E⊗e Jahn–Teller model: sixth level of a sector

A doublet (σz = ±1, σ₊ = σ₋† = |↑⟩⟨↓|) couples to the two circular components a and b of an untruncated vibration. In units of a's quantum,
H = a†a + b†b + 0.6(aσ₊ + a†σ₋) + 0.6(b†σ₊ + bσ₋).
Enclose the sixth-lowest eigenvalue E among the states that H connects to |0,1,↓⟩ (no quanta in a, one in b).

Bounds are rounded outwards (lower ones down, upper ones up). Gaps come from the printed numbers.

aσ₊ annihilates |0,1,↓⟩, and b†σ₊ and a†σ₋ alternately generate |0,1,↓⟩, |0,2,↑⟩, |1,2,↓⟩, |1,3,↑⟩, |2,3,↓⟩, …. In this chain d(n) = ⟨n|H|n⟩ and β(n) = ⟨n−1|H|n⟩², counting sites from 0.
|j,j+1,↓⟩: d(2j) = j + (j+1) = 2j + 1, β(2j) = 0.36j.
|j,j+2,↑⟩: d(2j+1) = j + (j+2) = 2j + 2, β(2j+1) = 0.36(j+2).
Thus d = 1, 2, 3, 4, 5, 6, 7, 8, … and β = 0, 0.72, 0.36, 1.08, 0.72, 1.44, 1.08, 1.8, ….

For any weight q > 0, a link can lower the energy by at most qψ(n)² + (β/q)ψ(n−1)², by a completed square. So H ≥ diag R, with R(n) = d(n) − q(n) − β(n+1)/q(n+1) and q(0) = 0. For the tail, q(2j) = 0.5j and q(2j+1) = 0.3(j+2) give
R(2j) = 2j + 1 − 0.5j − 1.2 = 1.5j − 0.2,
R(2j+1) = 2j + 2 − 0.3(j+2) − 0.72 = 1.7j + 0.68.
Beyond site 11, R(n) ≥ R(12) = 8.8 ≥ x = 5.766, so there the pivots of H − x, eliminated inwards by p(n) = d(n) − x − β(n+1)/p(n+1), are at least q(n). From q(12) = 3, rounding down:
p(11): 6.234 − 2.16/3 → 5.514
p(10): 5.234 − 2.52/5.514 → 4.776
p(9): 4.234 − 1.8/4.776 → 3.857
p(8): 3.234 − 2.16/3.857 → 2.673
p(7): 2.234 − 1.44/2.673 → 1.695
p(6): 1.234 − 1.8/1.695 → 0.172
p(5): 0.234 − 1.08/0.172 → −6.046
p(4): −0.766 + 1.44/6.046 → −0.528
p(3): −1.766 + 0.72/0.528 → −0.403
p(2): −2.766 + 1.08/0.403 → −0.087
p(1): −3.766 + 0.36/0.087 → 0.371
p(0): −4.766 − 0.72/0.371 → −6.707
With five negative pivots, Sylvester's law of inertia allows at most five levels below x, so E ≥ 5.766.

Cutting the chain after site 11 can only raise each level (Ritz). At x = 5.768, rounding up:
p(11): 6.232 → 6.232
p(10): 5.232 − 2.52/6.232 → 4.828
p(9): 4.232 − 1.8/4.828 → 3.86
p(8): 3.232 − 2.16/3.86 → 2.673
p(7): 2.232 − 1.44/2.673 → 1.694
p(6): 1.232 − 1.8/1.694 → 0.17
p(5): 0.232 − 1.08/0.17 → −6.12
p(4): −0.768 + 1.44/6.12 → −0.532
p(3): −1.768 + 0.72/0.532 → −0.414
p(2): −2.768 + 1.08/0.414 → −0.159
p(1): −3.768 + 0.36/0.159 → −1.503
p(0): −4.768 + 0.72/1.503 → −4.288
Six are negative, so E < 5.768.

Likewise, with more digits and enough sites to converge, for levels 1 to 7:
level | uncoupled | lower | upper
1 | 1 | 0.4723 | 0.4724
2 | 2 | 1.9491 | 1.9492
3 | 3 | 2.7545 | 2.7546
4 | 4 | 3.8259 | 3.8260
5 | 5 | 4.8518 | 4.8519
6 | 6 | 5.7664 | 5.7665
7 | 7 | 6.8879 | 6.8880
Levels 2 and 3 stay at least 0.805 apart.

Levels 5 to 7 have the mean spacing D ≈ 1.02. Each row is a separate certificate, whose pivots keep more digits than the worked ones.
last site kept | lower (pivots) | upper (chain cut there) | gap/D | time
5 | 4.30 (tail) | 6.90 | 2.5 | 3 ms
6 | 5.69 | 6.25 | 0.55 | 3 ms
8 | 5.727 | 5.788 | 0.060 | 4 ms
9 | 5.7639 | 5.7687 | 0.0047 | 4 ms
11 | 5.766435 | 5.766463 | 2.7e-5 | 3 ms
13 | 5.766451694 | 5.766451752 | 5.7e-8 | 4 ms
(tail): set by the least R further out.

The uncertified eigenvector's largest weights are 36% on |3,4,↓⟩, 25% on |2,3,↓⟩ and 22% on |3,5,↑⟩, with ⟨a†a⟩ ≈ 2.57, ⟨b†b⟩ ≈ 3.91 and ⟨σz⟩ ≈ −0.328.